A particle in a polyomino of 14 squares

A B C · D
E F G H I
J K L M N

A to N are unit squares. Bound the lowest eigenvalue λ of the continuum −∇² in the lettered region, with ψ = 0 on its walls. Where is the coarse lower bound's slack?

Bounds are rounded outwards (lower ones down, upper ones up). Gaps come from the printed bounds.

Enlarging the region lowers λ, so the enclosing 5×3 box gives λ ≥ π²(1/25 + 1/9) ≥ 1.491. Rounding it into a disc of the same area 14 also lowers it (Faber–Krahn), so λ ≥ 2.4048²π/14 ≥ 1.297. Along a wall-to-wall chord of length ℓ, the kinetic energy is at least π²/ℓ² per unit probability. Summed over the axis-parallel chords through a point, 1/ℓ² is 1/25 + 1/9 = 34/225 in E, F, G, I, J, K, L and N; 1/9 + 1/9 = 2/9 in A, B and C; 1/25 + 1/4 = 29/100 in H and M; 1/9 + 1 = 10/9 in D. So λ ≥ 34π²/225 ≥ 1.491.

The inscribed 3×3 rectangle ABCEFGJKL gives λ ≤ 2π²/9 ≤ 2.194. A better trial state mixes the normalized ground states of two rectangles, each extended by zero: u₁ on ABCEFGJKL (3×3, level 2.194) and u₂ on EFGHIJKLMN (5×2, level 2.863). Where they overlap, (∫uᵢuⱼ, ∫∇uᵢ·∇uⱼ) is (0.593, 0.886) for u₁u₂. These are rounded to the safe side, and ψ = 5u₁ + 2u₂ has ∫ψ² ≥ 40.86 and ∫|∇ψ|² ≤ 84.022, so λ ≤ 2.057.

Hersch's method gives each shared edge its own number p, and adds p∫ψ² over that edge to the energy on one side and −p∫ψ² on the other, which changes nothing in total. Each square then separates into intervals with these Robin coefficients at their ends (∞ at walls), and λ is at least the lowest square's level. The table gives each interval's two coefficients and its ground state, with rounded constants and coordinates measured within the square, and adds up the exact levels, each rounded down.

square | x ends: ground state | y ends: ground state | level ≥
A | (∞, −0.73): sin(0.876x) | (−0.61, ∞): sin(1.04(1−y)) | 0.767 + 1.082 = 1.849
B | (0.73, 0.19): cos(0.894x − 0.68) | (−0.62, ∞): sin(1.03(1−y)) | 0.799 + 1.057 = 1.856
C | (−0.19, ∞): sin(1.44(1−x)) | (−1.07, ∞): sinh(0.461(1−y)) | 2.072 − 0.213 = 1.859
D | (∞, ∞): sin(πx) | (−2.85, ∞): sinh(2.83(1−y)) | 9.869 − 8.011 = 1.858
E | (∞, −0.73): sin(0.876x) | (0.6, 0.61): cos(1.05y − 0.52) | 0.767 + 1.097 = 1.864
F | (0.73, 0.16): cos(0.876x − 0.69) | (0.57, 0.62): cos(1.04y − 0.50) | 0.766 + 1.080 = 1.846
G | (−0.16, 1.06): cos(0.746x + 0.21) | (0.45, 1.07): cos(1.13y − 0.38) | 0.556 + 1.286 = 1.842
H | (−1.06, 0.83): cosh(1.09(1−x) + 0.99) | (0.31, ∞): sin(1.75(1−y)) | −1.195 + 3.050 = 1.855
I | (−0.83, ∞): sin(0.702(1−x)) | (−0.01, 2.85): sin(1.17(1−y) + 0.39) | 0.492 + 1.373 = 1.865
J | (∞, −0.74): sin(0.861x) | (∞, −0.6): sin(1.05y) | 0.740 + 1.108 = 1.848
K | (0.74, 0.06): cos(0.812x − 0.74) | (∞, −0.57): sin(1.09y) | 0.660 + 1.184 = 1.844
L | (−0.06, 0.52): cos(0.609x + 0.098) | (∞, −0.45): sin(1.22y) | 0.370 + 1.479 = 1.849
M | (−0.52, 1.2): sin(0.214(1−x) + 0.18) | (∞, −0.31): sin(1.34y) | 0.045 + 1.806 = 1.851
N | (−1.2, ∞): sinh(0.790(1−x)) | (∞, 0.01): sin(1.58y) | −0.625 + 2.487 = 1.862

Hence λ ≥ 1.842, set by G. Subdividing tightens this. Each row below uses the optimal p on its grid for the lower bound, and Rayleigh–Ritz with piecewise biquadratic functions for the upper one. Graded parts grow as 1:3:5:… from both ends.

parts per side | numbers p | functions | lower | upper | gap/upper | time
1 | 19 | 39 | 1.849 | 1.918 | 3.6% | 8 ms
2 equal | 94 | 189 | 1.876 | 1.910 | 1.8% | 20 ms
4 equal | 412 | 825 | 1.891 | 1.907 | 0.84% | 50 ms
8 equal | 1720 | 3441 | 1.8992 | 1.9058 | 0.35% | 0.2 s
8 graded | 1720 | 3441 | 1.9016 | 1.9053 | 0.19% | 0.2 s
16 graded | 7024 | 14049 | 1.9040 | 1.9051 | 0.058% | 0.9 s

The certificate's 1.842 closes 85% of the gap between the chords' 1.491 and the upper bound 1.9051.

With undivided squares, the best p makes all 14 levels equal, and their Lagrange multipliers act as probabilities. On the best trial state the 14 inequalities have a total slack of 1.9051 − 1.849 ≈ 0.056. The shares, uncertified, are:

square | multiplier | trial probability | slack
F | 27.5% | 29.1% | 1.9%
G | 21.5% | 20.1% | 70.9%
K | 9.2% | 10.1% | 0.2%
L | 8.9% | 8.8% | 2.0%
B | 8.6% | 8.6% | 1.3%
E | 6.8% | 7.5% | 0.1%
C | 4.2% | 3.9% | 9.6%
H | 4.5% | 3.6% | 10.2%
M | 3.5% | 2.8% | 0.8%
J | 2.2% | 2.5% | <0.1%
A | 2.2% | 2.3% | <0.1%
I | 0.5% | 0.4% | 2.6%
the other two together | 0.4% | 0.3% | 0.4%